Effective mass along ∇x from the ground state's density, in a simple cubic lattice with space group Pm3̄n

In the infinite continuum, H = −∇² + (∇²√ρ)/√ρ has ground state √ρ, where

ρ = 1 + 0.15 C₁
C₁ = cos 2x cos y − cos 2x cos z + cyclic

For small k along ∇x the lowest band is φ|k|². Bound φ = m/m*, which is also a mean-field condensate's superfluid fraction at this density. “+ cyclic” adds the two images, under x → y → z → x, of all the terms before it in its sum.

Bounds are rounded outwards (lower ones down, upper ones up). Percentages come from the printed numbers.

For periodic u, the state √ρ exp(iκ(x + u)) has energy κ²J, where J = ⟨ρ|∇(x + u)|²⟩ is a mean over the cell. The best u is exact to order κ², so φ = min J. Subdividing the cell proves 0.39 ≤ ρ ≤ 1.61, so φ ≥ 0.39. By Cauchy–Schwarz, any conserved current also gives a lower bound. A uniform one gives φ ≥ 1/⟨1/ρ⟩ ≥ 0.96, and straight streamlines (Leggett) the mean of each line's harmonic mean, φ ≥ 0.97. At fixed x, ρ averages to 1, so no u(x) improves on φ ≤ 1.

Any u has a residual r = ∇·ρ∇(x + u), and correcting it would lower J by exactly ⟨r (−∇·ρ∇)⁻¹ r⟩. Replacing ρ there by its extremes puts the minimum between J − R/0.39 and J − R/1.61, where R = ⟨r (−∇²)⁻¹ r⟩. These 19 waves are needed, with −∇²f = tf:

wave | t | mean square
f₁ = sin 2x cos y − sin 2x cos z | 5 | 1/2
f₂ = sin x cos 2y − sin x cos 2z | 5 | 1/2
f₃ = sin x cos y + sin x cos z | 2 | 1/2
f₄ = sin 2x | 4 | 1/2
f₅ = sin 2x cos y cos z | 6 | 1/8
f₆ = sin x cos 2y cos z + sin x cos y cos 2z | 6 | 1/4
f₇ = sin 2x cos 2y + sin 2x cos 2z | 8 | 1/2
f₈ = sin 3x cos y + sin 3x cos z | 10 | 1/2
f₉ = sin x cos 3y + sin x cos 3z | 10 | 1/2
f₁₀ = sin 2x cos 2y cos 2z | 12 | 1/8
f₁₁ = sin 3x cos 2y cos z + sin 3x cos y cos 2z | 14 | 1/4
f₁₂ = sin 2x cos 3y cos z + sin 2x cos y cos 3z | 14 | 1/4
f₁₃ = sin x cos 3y cos 2z + sin x cos 2y cos 3z | 14 | 1/4
f₁₄ = sin 4x | 16 | 1/2
f₁₅ = sin 4x cos y cos z | 18 | 1/8
f₁₆ = sin 3x cos 3y + sin 3x cos 3z | 18 | 1/2
f₁₇ = sin x cos 4y cos z + sin x cos y cos 4z | 18 | 1/4
f₁₈ = sin 4x cos 2y + sin 4x cos 2z | 20 | 1/2
f₁₉ = sin 2x cos 4y + sin 2x cos 4z | 20 | 1/2

∇x·∇C₁ = −2 f₁ + f₂. So u = 0 has r = −0.3 f₁ + 0.15 f₂ and R = 0.3²×(1/2)/5 + 0.15²×(1/2)/5 ≈ 0.01125, giving 0.971 ≤ φ ≤ 0.994. Next vary u in f₁ and f₂.

−∇·(C₁∇f₁) = −(1/4) f₃ + 3 f₅ + (3/2) f₆ − 2 f₇ − (5/4) f₈ − (5/4) f₉ − 6 f₁₀ + (7/2) f₁₁ + (7/2) f₁₂ + 4 f₁₄ − 9 f₁₅ − (9/4) f₁₆ + (5/2) f₁₈
−∇·(C₁∇f₂) = (1/4) f₃ − f₄ + (5/4) f₈ − (5/4) f₉ + 6 f₁₀ − (7/2) f₁₁ − (7/2) f₁₃ + (9/4) f₁₆ + (9/2) f₁₇ − (5/2) f₁₉

With coefficients c₁ and c₂, J = 1 + 0.3 c₁ − 0.15 c₂ + 2.5 c₁² + 2.5 c₂². Near its minimum, u = −0.06 f₁ + 0.03 f₂ has J ≈ 0.988750 and
r = −0.003375 f₃ + 0.0045 f₄ + 0.027 f₅ + 0.0135 f₆ − 0.018 f₇ − 0.016875 f₈ − 0.005625 f₉ − 0.081 f₁₀ + 0.04725 f₁₁ + 0.0315 f₁₂ + 0.01575 f₁₃ + 0.036 f₁₄ − 0.081 f₁₅ − 0.030375 f₁₆ − 0.02025 f₁₇ + 0.0225 f₁₈ + 0.01125 f₁₉.
Then R ≈ 0.000328 (its largest parts being 21% from f₁₀, 14% from f₁₅ and 12% from f₁₄), so 0.98790 ≤ φ ≤ 0.98855. The best u has the symmetry of ∇x·∇ρ, and all such waves up to a cutoff give:

symmetrized waves in u | J ≤ | φ ≥ | φ ≤ | width/(1 − φ) | time
4 with t ≤ 5 | 0.98875 | 0.98791 | 0.98855 | 5.5% | 1 ms
10 with t ≤ 10 | 0.98869 | 0.98799 | 0.98852 | 4.6% | 1 ms
24 with t ≤ 18 | 0.988425 | 0.988340 | 0.988405 | 0.56% | 1 ms
53 with t ≤ 33 | 0.9883911 | 0.9883812 | 0.9883888 | 0.065% | 2 ms
118 with t ≤ 54 | 0.98838674 | 0.98838633 | 0.98838664 | 0.0027% | 4 ms

So 1.01174981 ≤ m*/m ≤ 1.01175014. Second order in ρ − 1 gives 1 − 0.01125, which is provably too high, by about 3.1% of 1 − φ.

Changing the modulation gives:

ρ | second order | certified φ
1 + 0.075 C₁ | 0.9972 | [0.9971, 0.9972]